(s + d)⊗h pseudo-Jahn–Teller model: bounds on ⟨σz⟩

A level |s⟩ (σz = −1) and five degenerate levels |i⟩ (σz = +1) are mixed by five degenerate vibrations aᵢ. Their number of quanta, N = Σaᵢ†aᵢ, has no cut-off, and in units of one quantum
H = N + 0.1σz + Σᵢ(|s⟩⟨i| + |i⟩⟨s|)(aᵢ + aᵢ†).
Enclose ⟨σz⟩ in the lowest of the states that H connects to |s⟩ with no quanta.

Bounds are rounded outwards (lower ones down, upper ones up), and pivots are rounded down. Widths come from the printed numbers.

Rotations and reflections leave one state for each N: (Σaᵢ†²)ʲ on the starting state for N = 2j, and Σaᵢ†|i⟩⟨s| on that for N = 2j+1. Raising an |s⟩ state gives Σaᵢaᵢ† = N + 5 as the squared norm, and lowering it gives N. In this chain d(n) = ⟨n|H|n⟩ and β(n) = ⟨n−1|H|n⟩², counting sites from 0.
d(2j) = 2j − 0.1, β(2j) = 2j.
d(2j+1) = (2j+1) + 0.1 = 2j + 1.1, β(2j+1) = 2j+5.
Thus d = −0.1, 1.1, 1.9, 3.1, 3.9, 5.1, 5.9, 7.1, … and β = 0, 5, 2, 7, 4, 9, 6, 11, ….

The lowest state is a trial state for H + εσz, whose lowest level therefore obeys E(ε) ≤ E(0) + ε⟨σz⟩. So E(0) is needed from above, and E(±ε) from below. The state ψ = (200, −183, 106, −64, 27, −13, 5, −2) has Σψ² = 89748 and Σdψ² = −4000 + 36837.9 + 21348.4 + 12697.6 + 2843.1 + 861.9 + 147.5 + 28.4 = 70764.8, and the links subtract 2(36600√5 + 19398√2 + 6784√7 + 1728√4 + 351√9 + 65√6 + 10√11) ≥ 263846.3, so ⟨H⟩ ≤ (70764.8 − 263846.3)/89748 ≤ −2.1513. Its own value of σz, (−40000 + 33489 − 11236 + 4096 − 729 + 169 − 25 + 4)/89748 ≈ −0.159, is no bound.

For ε = 0.05, d(2j) = 2j − 0.15 and d(2j+1) = 2j + 1.15. For any weight q > 0, a link can lower the energy by at most qψ(n)² + (β/q)ψ(n−1)², by a completed square. So H ≥ diag R, with R(n) = d(n) − q(n) − β(n+1)/q(n+1) and q(0) = 0. The weights q(2j) = 0.625(2j) and q(2j+1) = 0.625(2j+5) give
R(2j) = 2j − 0.15 − 0.625(2j) − 1.6 = 0.75j − 1.75,
R(2j+1) = 2j + 1.15 − 0.625(2j+5) − 1.6 = 0.75j − 3.575.
Beyond site 7, R(n) ≥ R(9) = −0.575 ≥ x = −2.1599, so there the pivots of H − x, eliminated inwards by p(n) = d(n) − x − β(n+1)/p(n+1), are at least q(n). From q(8) = 5, rounding down:
p(7): 9.3099 − 8/5 → 7.7099
p(6): 8.0099 − 11/7.7099 → 6.5831
p(5): 7.3099 − 6/6.5831 → 6.3984
p(4): 6.0099 − 9/6.3984 → 4.6032
p(3): 5.3099 − 4/4.6032 → 4.4409
p(2): 4.0099 − 7/4.4409 → 2.4336
p(1): 3.3099 − 2/2.4336 → 2.488
p(0): 2.0099 − 5/2.488 → 0.0002
All are positive, so E(0.05) ≥ −2.1599.

For ε = −0.05, d(2j) = 2j − 0.05 and d(2j+1) = 2j + 1.05. The same q gives R(2j) = 0.75j − 1.65 and R(2j+1) = 0.75j − 3.675. Beyond site 7, R(n) ≥ R(9) = −0.675 ≥ x = −2.1442, and from q(8) = 5:
p(7): 9.1942 − 8/5 → 7.5942
p(6): 8.0942 − 11/7.5942 → 6.6457
p(5): 7.1942 − 6/6.6457 → 6.2913
p(4): 6.0942 − 9/6.2913 → 4.6636
p(3): 5.1942 − 4/4.6636 → 4.3364
p(2): 4.0942 − 7/4.3364 → 2.4799
p(1): 3.1942 − 2/2.4799 → 2.3877
p(0): 2.0942 − 5/2.3877 → 0.0001
So E(−0.05) ≥ −2.1442.

Hence ⟨σz⟩ ≥ (−2.1599 + 2.1513)/0.05 = −0.172 and ⟨σz⟩ ≤ (−2.1513 + 2.1442)/0.05 = −0.142. With more digits in the energies:
last site kept | ε | lower | upper | width/range of σz
3 | ±0.1 | −0.89 | 1.05 | 0.97
3 | ±0.01 | −7.6 | 7.4 | 7.5
3 | ±0.001 | −75 | 75 | 75
7 | ±0.1 | −0.175 | −0.137 | 0.019
7 | ±0.01 | −0.165 | −0.148 | 0.0085
7 | ±0.001 | −0.22 | −0.09 | 0.065
12 | ±0.1 | −0.175 | −0.138 | 0.019
12 | ±0.01 | −0.1581 | −0.1545 | 0.0018
12 | ±0.001 | −0.15649 | −0.15612 | 1.9e-4

The curvature −E″(0) ≈ 0.36 adds about 0.36|ε| to the width at small ε, while errors in the energies are divided by |ε|. From the row with last site 12 and ε = ±0.001, −0.15649 ≤ ⟨σz⟩ ≤ −0.15612.